Lattice gas on the trellis lattice, with V₁, V₂, V₂′ and V₅

The infinite trellis lattice has sites (0,0), (0,1), repeated with periods (2,0) and (1,2), with metric R² = x² + 3y². Each site has an occupation n = 0 or 1, and H = Σ V nᵢnⱼ, counting each pair once, with couplings labelled by symmetry class.

class | R² | example | pairs per site
1 | 3 | (0,0) to (0,1) | 1/2
2 | 4 | (1,−1) to (0,0) | 1
2′ | 4 | (0,0) to (2,0) | 1
5 | 13 | (0,0) to (1,2) | 2

Bound the least energy per site E₀ at each density θ from 0 to 1/2, for (V₁, V₂, V₂′, V₅) = (20, 4, 13, 20), (5, 4, 1, 1) and (6, 5, 2, 2).

With spatial averages θ = ⟨n⟩ and P = ⟨nᵢnⱼ⟩, the energy per site is E = (1/2)V₁P₁ + V₂P₂ + V₂′P₂′ + 2V₅P₅. An inequality that holds in every state of a small cluster can be averaged over all the cluster's symmetry images. That makes it a linear constraint on these moments in any configuration, periodic or not. Below, a, b, c, … are the values on a cluster's sites, in order, and brackets give the classes of their pairs. Coexisting domains of two structures attain the chord between their points (θ, E). Kanamori's method proves a chord to be E₀ by writing E minus the chord as a sum of nonnegative terms.

For (20, 4, 13, 20), E = 10P₁ + 4P₂ + 13P₂′ + 40P₅. A search of periodic cells suggests these structures, with moments (θ, P₁, P₂, P₂′, P₅):
I: the empty lattice; (0, 0, 0, 0, 0); E = 0
II: particles only at (0,0), (2,1), with periods (4,0), (2,4) (8-site cell); (1/4, 0, 0, 0, 0); E = 0
III: particles only where 2x + 3y ≡ 0, 5 mod 6 (6-site cell); (1/3, 0, 1/6, 0, 0); E = 2/3
IV: particles only where x + y ≡ 0 mod 2 (4-site cell); (1/2, 0, 1/2, 1/2, 0); E = 17/2

Chord I–II is exact, as E = 10P₁ + 4P₂ + 13P₂′ + 40P₅ ≥ 0.
On the 4-site cluster a (0,0), b (0,1), c (−1,2), d (1,2) [ab in class 1; bc, bd in 2; cd in 2′; ac, ad in 5], the integer N = a+b+c+d has ⟨N⟩ = 4θ and ⟨N²⟩ = 4θ + 2P₁ + 4P₂ + 2P₂′ + 4P₅, so (N−1)(N−2) ≥ 0 gives L₁ = 1 − 4θ + P₁ + 2P₂ + P₂′ + 2P₅ ≥ 0.
Chord II–III is exact, as E − (8θ − 2) = 2L₁ + 8P₁ + 11P₂′ + 36P₅ ≥ 0.
On the triangle a (1,−2), b (0,0), c (2,0) [bc in 2′; ab, ac in 5], (a+b+c−1)(a+b+c−2) ≥ 0 gives L₂ = 1 − 3θ + P₂′ + 2P₅ ≥ 0.
On a (0,0), b (2,0), c (0,1), d (2,1), e (1,2), f (1,3), add these lines, whose means follow the arrows:
  −(a + b + c + d + f) − 2e → −7θ
  ac + bd + ef → 3P₁
  ce + de → 2P₂
  ab → P₂′
  ae + be + cf + df → 4P₅
Over 2⁶ states the least sum is −2, so L₃ = 2 − 7θ + 3P₁ + 2P₂ + P₂′ + 4P₅ ≥ 0.
Chord III–IV is exact, as E − (47θ − 15) = 11L₂ + 2L₃ + 4P₁ + 10P₅ ≥ 0.

So at chemical potential μ the ground state has θ = 1/4 for 0 < μ < 8 and θ = 1/3 for 8 < μ < 47. A linear program at fixed θ also bounds E₀, starting from the range that the one-site moment leaves each term alone (Fréchet's inequalities). The table gives its bound at the θ of II, III and IV as larger clusters are admitted, and the worst gap there, relative to the 33/4 by which IV beats a random arrangement with the same θ, which has E = 67/4.

θ | 1/4 | 1/3 | 1/2 | gap
each term alone (Fréchet) | 0 | 0 | 0 | 103%
plus L on ≤ 3 sites | 0 | 0 | 13/2 | 24%
plus L on ≤ 4 sites | 0 | 2/3 | 15/2 | 12%
plus L on ≤ 6 sites | 0 | 2/3 | 17/2 | 0

For (5, 4, 1, 1), E = (5/2)P₁ + 4P₂ + P₂′ + 2P₅. The candidates are:
I: θ = 0, E = 0
II: θ = 1/4, E = 0
V: particles only where 4x + y ≡ 0, 2, 7, 9, 10, 15 mod 16 (16-site cell); (3/8, 0, 0, 1/4, 1/8); E = 1/2
VI: particles only where 10x + 3y ≡ 0, 1, 2, 6, 10, 11, 15, 16, 20, 21, 25, 29 mod 30 (30-site cell); (2/5, 0, 0, 4/15, 1/5); E = 2/3
VII: particles only at (0,−3), (2,−3), (3,−2), (−2,0), (0,0), (2,0), (4,1), (−1,2), (1,2), (3,3), (5,3), (0,4), (2,5), (1,7), with periods (8,0), (4,8) (32-site cell); (7/16, 0, 1/16, 3/16, 1/4); E = 15/16
VIII: particles only where y ≡ 0 mod 2 (2-site cell); (1/2, 0, 0, 1/2, 1/2); E = 3/2

Chord I–II is exact, as E = (5/2)P₁ + 4P₂ + P₂′ + 2P₅ ≥ 0.
Chord II–V is exact, as E − (4θ − 1) = L₁ + (3/2)P₁ + 2P₂ ≥ 0.
On a (−1,−2), b (1,−2), c (−1,−1), d (1,−1), e (−2,0), f (0,0), g (2,0), k (−2,1), l (0,1), m (2,1), o (−1,2), p (1,2), r (−1,3), s (1,3), add:
  −(a + b + r + s) − 2(e + g + k + m) − 4(c + d + o + p) − 6(f + l) → −40θ
  3fl + 2(ac + bd + or + ps) + ek + gm → 13P₁
  4(cf + df + lo + lp) + 2(ce + dg + ko + mp) → 24P₂
  2(cd + op) + ef + fg + kl + lm − (ab + rs) → 6P₂′
  ae + af + bf + bg + cl + dl + fo + fp + kr + lr + ls + ms → 12P₅
Over 2¹⁴ states the least sum is −12, so L₄ = 12 − 40θ + 13P₁ + 24P₂ + 6P₂′ + 12P₅ ≥ 0.
Chord V–VI is exact, as E − ((20/3)θ − 2) = (1/6)L₄ + (1/3)P₁ ≥ 0.
On (1,−1), (0,0), (2,0) [ab, ac in 2; bc in 2′], (a+b+c−1)(a+b+c−2) ≥ 0 gives L₅ = 1 − 3θ + 2P₂ + P₂′ ≥ 0.
On (0,0), (0,1), (1,2) [ab in 1; bc in 2; ac in 5], (a+b+c−1)(a+b+c−2) ≥ 0 gives L₆ = 1 − 3θ + P₁ + P₂ + P₅ ≥ 0.
Chord VI–VII is not proved: E − ((65/9)θ − 47/21) = (8/63)L₄ + (5/21)L₅ + (10/21)L₆ + (47/126)P₁ ≥ 0 falls 1/63 short, at moments (3/7, 0, 0, 2/7, 2/7) for which no structure was found.
Chord VII–VIII is exact, as E − (9θ − 3) = L₅ + 2L₆ + (1/2)P₁ ≥ 0.
So θ = 1/4 for 0 < μ < 4 and θ = 3/8 for 4 < μ < 20/3. This leaves out the structures next to an unproved chord. At θ = 7/16 the linear program's bound, with Fréchet's inequalities always kept, drops from 15/16 to 11/12 without L₅ and 11/12 without L₆. No other single L matters there.

For (6, 5, 2, 2), E = 3P₁ + 5P₂ + 2P₂′ + 4P₅. The candidates are:
I: θ = 0, E = 0
II: θ = 1/4, E = 0
V: θ = 3/8, E = 1
IX: particles only at (0,−3), (1,−1), (0,0), (4,0), (2,1), (−1,2), (1,3), (0,4), with periods (6,0), (3,6) (18-site cell); (4/9, 0, 1/9, 1/9, 2/9); E = 5/3
X: particles only where 2x − y ≡ 0, 3 mod 8 (4-site cell); (1/2, 0, 1/4, 0, 1/4); E = 9/4

Chord I–II is exact, as E = 3P₁ + 5P₂ + 2P₂′ + 4P₅ ≥ 0.
Chord II–V is exact, as E − (8θ − 2) = 2L₁ + P₁ + P₂ ≥ 0.
On a cluster of 14 sites, optimized weights (not listed), checked on all 2¹⁴ states, give L₇ = 6 − 20θ + 6P₁ + 11P₂ + 3P₂′ + 6P₅ ≥ 0.
Chord V–IX is exact, as E − ((48/5)θ − 13/5) = (7/5)L₁ + (1/5)L₇ + (2/5)P₁ ≥ 0.
Chord IX–X is exact, as E − ((21/2)θ − 3) = (3/2)L₁ + (1/2)L₅ + L₆ + (1/2)P₁ ≥ 0.
So θ = 1/4 for 0 < μ < 8, θ = 3/8 for 8 < μ < 48/5 and θ = 4/9 for 48/5 < μ < 21/2. At θ = 1/2 the linear program's bound drops from 9/4 to 11/5 without L₅ and 11/5 without L₆. No other single L matters there.

The searches whose results were kept took 3 s.